Closed-walk bounds for the Γ-matrix Kitaev model on a 3/8-depleted triangular lattice, K = (3, 3, 3, 1)

Spins 3/2, each with five anticommuting Hermitian matrices Γ that square to 1, sit on an infinite triangular lattice with 3/8 of its sites removed. Its 2D cell has ten sites (A1, A2, B1 to B4, C1 to C4), and C3(−1,1) is C3 shifted by (−1,1) cells. Each cell's 16 bonds form four symmetry classes:
class 1, K₁ = 3: B1–C1, B2–C3(−1,1), B3–C2(1,0), B4–C4(0,−1) (making dimers)
class 2, K₂ = 3: B1–C2, B2–C4, B3–C1, B4–C3 (making dimers)
class 3, K₃ = 3: A1–C1, A1–C3, A2–C2, A2–C4 (making three-site paths)
class 4, K₄ = 1: A1–B3, A1–B4, A2–B1, A2–B2 (making three-site paths)
A site uses a different Γ for each of its bonds in H = Σ K ΓᵢΓⱼ. Bound the ground-state energy per site, e, without assuming a flux sector.

Bounds are rounded outwards (lower ones down, upper ones up). Gaps come from the printed bounds.

Kitaev's mapping turns H into free Majorana fermions with conserved bond signs uᵢⱼ = −uⱼᵢ = ±1. For the best signs, e = −⟨|ε|⟩/2, averaged over the eigenvalues ε of Mᵢⱼ = iKuᵢⱼ. Row sums show |ε| ≤ 9. The moments μₙ = ⟨εⁿ⟩ count closed walks, and odd loops cancel against their reverses. Let w₁ be the mean product of iu around these loops, from −1 (π flux) to 1:
w₁: A2–B1–C1–B3–C2(1,0)–A2(1,0)–B2(1,0)–C3(0,1)–B4(0,1)–C4, two decagons a cell
With ΣK² = 20 at A1, 19 at B1 and 27 at C1,
  μ₂ = 112/5
  μ₄ = 4184/5
  μ₆ = 176812/5
  μ₈ = 7943576/5
  μ₁₀ = 370242892/5 + 26244w₁
  μ₁₂ = 17687018756/5 + 4723920w₁ + (25036776/5)v
where −1 ≤ v ≤ 1 averages the 30 further loops a cell that 12 steps can trace.

Cauchy–Schwarz gives e ≥ −√μ₂/2 ≥ −2.3665. An even polynomial that touches t = |ε| from above at 5/2 and 13/2 uses more:
  1643525 + 386364t² − 7248t⁴ + 64t⁶ − 1516320t = (2t − 5)²(2t − 13)²(389 + 72t + 4t²) ≥ 0.
Averaging gives 1516320⟨|ε|⟩ ≤ 32480729/5 for any flux. So e ≥ −32480729/15163200 > −2.1421.

For a trial sector, take u = 1 along each bond as listed, but −1 on B4–C3 and A1–B3, repeated in every cell. Then w₁ = 1, and this sector has μ₄ = 4184/5 and μ₆ = 176812/5. Hölder's inequality gives e ≤ −√(μ₂³/μ₄)/2 ≤ −1.8324, and polynomials under |ε| of degree 8, 12, 16, 20 and 60 give −1.9641, −2.0126, −2.0305, −2.0359 and −2.0653. An uncertified band sum is −2.0654.

Any even polynomial above |ε| on [0, 9] bounds e from below once every loop is given its worst flux. A linear program picks one of each degree, and Sturm's theorem checks it. The last two columns describe the uncertified optimum, and like the gap they use the loop relations.
degree | loop types | e ≥ | with loop relations | relative gap to −2.0653 | touches at t | w₁
2 | 0 | −2.3665 | −2.3665 | 15% | 4.7 | –
4 | 0 | −2.2607 | −2.2607 | 9.5% | 4.1, 9.0 | –
6 | 0 | −2.1419 | −2.1419 | 3.7% | 2.5, 6.6 | –
8 | 0 | −2.1258 | −2.1258 | 2.9% | 2.3, 6.4, 9.0 | –
10 | 1 | −2.0939 | −2.0939 | 1.4% | 1.6, 5.1, 7.0 | 1
12 | 10 | −2.0906 | −2.0906 | 1.2% | 1.6, 4.9, 6.9, 9.0 | 1
14 | 19 | −2.0806 | −2.0806 | 0.74% | 1.3, 3.9, 5.7, 7.1 | 1
16 | 21 | −2.0788 | −2.0788 | 0.65% | 1.2, 3.7, 5.6, 7.1, 9.0 | 1
18 | 67 | −2.0739 | −2.0720 | 0.32% | 1.0, 3.0, 5.1, 6.3, 7.1 | 1
20 | 303 | −2.0739 | −2.0702 | 0.24% | 0.9, 2.8, 4.9, 6.1, 7.1, 9.0 | 0.93
The 2230 loop relations at degree 20 are among the linear inequalities that follow when two loops' signs fix that of a third.

The best lower bound is the table's entry for degree 20 with loop relations, from a separate polynomial that isn't printed. So −2.0702 ≤ e ≤ −2.0653. The 0.0049 between the bounds is too wide for this energy argument to fix the sign of w₁.